Ising model on the rectangular lattice: how to share the energy among clusters

The infinite rectangular lattice consists of the integer points (x, y), with metric R² = x² + 2y². Each site has a spin σ = ±1, and H = Σ J σᵢσⱼ, counting each pair once, with couplings labelled by symmetry class.

class | R² | example | pairs per site
1 | 1 | (0,0) to (1,0) | 1
2 | 2 | (0,0) to (0,1) | 1
3 | 3 | (0,0) to (1,1) | 2
5 | 6 | (0,0) to (2,1) | 2

Bound the ground-state energy per site, E₀, for (J₁, J₂, J₃, J₅) = (6, 4, 1, −1), (4, 4, −1, −2) and (5, −4, 1, 4).

With spatial averages C = ⟨σᵢσⱼ⟩, the energy per site is E = J₁C₁ + J₂C₂ + 2J₃C₃ + 2J₅C₅. If a cluster's energy ε averages to E over its symmetry images, then E₀ ≥ min ε. Equal shares divide each coefficient by the number of such terms in the cluster. Optimized shares, from a linear program, move weight between terms that are congruent under the lattice's symmetries. Consistent marginals also allow differences of congruent products that are not in H, which average to zero too. Every bound is checked exactly on all states. The clusters need not be nested, and a site's letter also stands for its value.

sites | cluster | terms in C₁, C₂, C₃, C₅ | states up to symmetry
4 | a (−1,0), b (0,0), c (0,1), d (1,1) | 2, 1, 2, 1 | 10
6 | a (0,0), b (1,0), c (2,0), d (0,1), e (1,1), f (2,1) | 4, 3, 4, 2 | 24
8 | a (0,−1), b (1,−1), c (−1,0), d (0,0), e (1,0), f (2,0), g (0,1), k (1,1) | 5, 4, 8, 4 | 88
10 | a (0,−1), b (1,−1), c (−2,0), d (−1,0), e (0,0), f (1,0), g (2,0), k (3,0), l (0,1), m (1,1) | 7, 4, 8, 8 | 336
11 | a (0,0), b (1,0), c (2,0), d (−1,1), e (0,1), f (1,1), g (2,1), k (3,1), l (0,2), m (1,2), o (2,2) | 8, 6, 12, 8 | 624

The 4-site cluster can be checked by hand. The table below lists its states up to symmetry and a flip of all spins, with their sums of the terms in C₁, C₂, C₃, C₅, and their energies.
For (6, 4, 1, −1), equal shares for (C₁, C₂, C₃, C₅) are (3, 4, 1, −2), which gives ε₁ ≥ −6.
For (4, 4, −1, −2), equal shares are (2, 4, −1, −4), which gives ε₂ ≥ −8.
For (5, −4, 1, 4), equal shares are (5/2, −4, 1, 8), which gives ε₃ ≥ −12.

abcd | sums of its terms | ε₁ | ε₂ | 2ε₃
++++ | 2, 1, 2, 1 | 10 | 2 | 22
+++− | 0, 1, 0, −1 | 6 | 8 | −24
++−+ | 0, −1, 0, 1 | −6 | −8 | 24
++−− | 2, −1, −2, −1 | 2 | 6 | −2
+−+− | −2, −1, 2, −1 | −6 | −6 | −14
+−−+ | −2, 1, −2, 1 | −6 | −2 | −6

For (6, 4, 1, −1), take σ = −1 only where x + y ≡ 0 mod 2 (2-site cell). Its moments (C₁, C₂, C₃, C₅) are (−1, −1, 1, −1), so E₀ ≤ −6. The table gives a lowest state of each cluster under equal shares, and its lower bounds. Gaps, in brackets, are relative to the ordering energy (a uniformly random configuration’s energy minus this one’s), 6. Consistent marginals gain nothing over optimized shares on these clusters. An entry “same” repeats the bound to its left.

sites | lowest state | equal | optimized
4 | ++−+ | −6 | same
6 | ++−−−+ | −6 | same
8 | +−−−+++− | −36/5 (20%) | −6
10 | +−+−−++−+− | −60/7 (43%) | −6
11 | +−+−−+−−+−+ | −19/3 (5.6%) | −6

So E₀ = −6. On 8 sites equal shares pick +−−−+++−, which, averaged over the cluster's symmetries, gives ⟨cd⟩ = 1 but ⟨ab⟩ = −1, although these are congruent.

For (4, 4, −1, −2), take σ = −1 only where x + 2y ≡ 0, 1 mod 4 (4-site cell). Its moments are (0, −1, 0, 1), so E₀ ≤ −8. Gaps, in brackets, are relative to the ordering energy, 8. Consistent marginals gain nothing over optimized shares on these clusters.

sites | lowest state | equal | optimized
4 | ++−+ | −8 | same
6 | ++−−−+ | −8 | same
8 | +−−−+++− | −44/5 (10%) | −8
10 | +−+−−++−+− | −68/7 (21%) | −8
11 | ++−+−−++++− | −8 | same

So E₀ = −8.

For (5, −4, 1, 4), take σ = −1 only where x ≡ 0, 1 mod 4 (4-site cell). Its moments are (0, 1, 0, −1), so E₀ ≤ −12. Gaps, in brackets, are relative to the ordering energy, 12. Consistent marginals gain nothing over optimized shares on these clusters.

sites | lowest state | equal | optimized
4 | +++− | −12 | same
6 | ++−++− | −12 | same
8 | +−++−−+− | −13 (8.3%) | −12
10 | +−−++−−++− | −99/7 (18%) | −12
11 | ++−−++−−++− | −12 | same

So E₀ = −12. On 8 sites equal shares pick +−++−−+−, which gives ⟨ae⟩ = −1 but ⟨ac⟩ = 1.

The linear programs for the two largest clusters took 0.1 s on 10 sites and 0.3 s on 11 sites.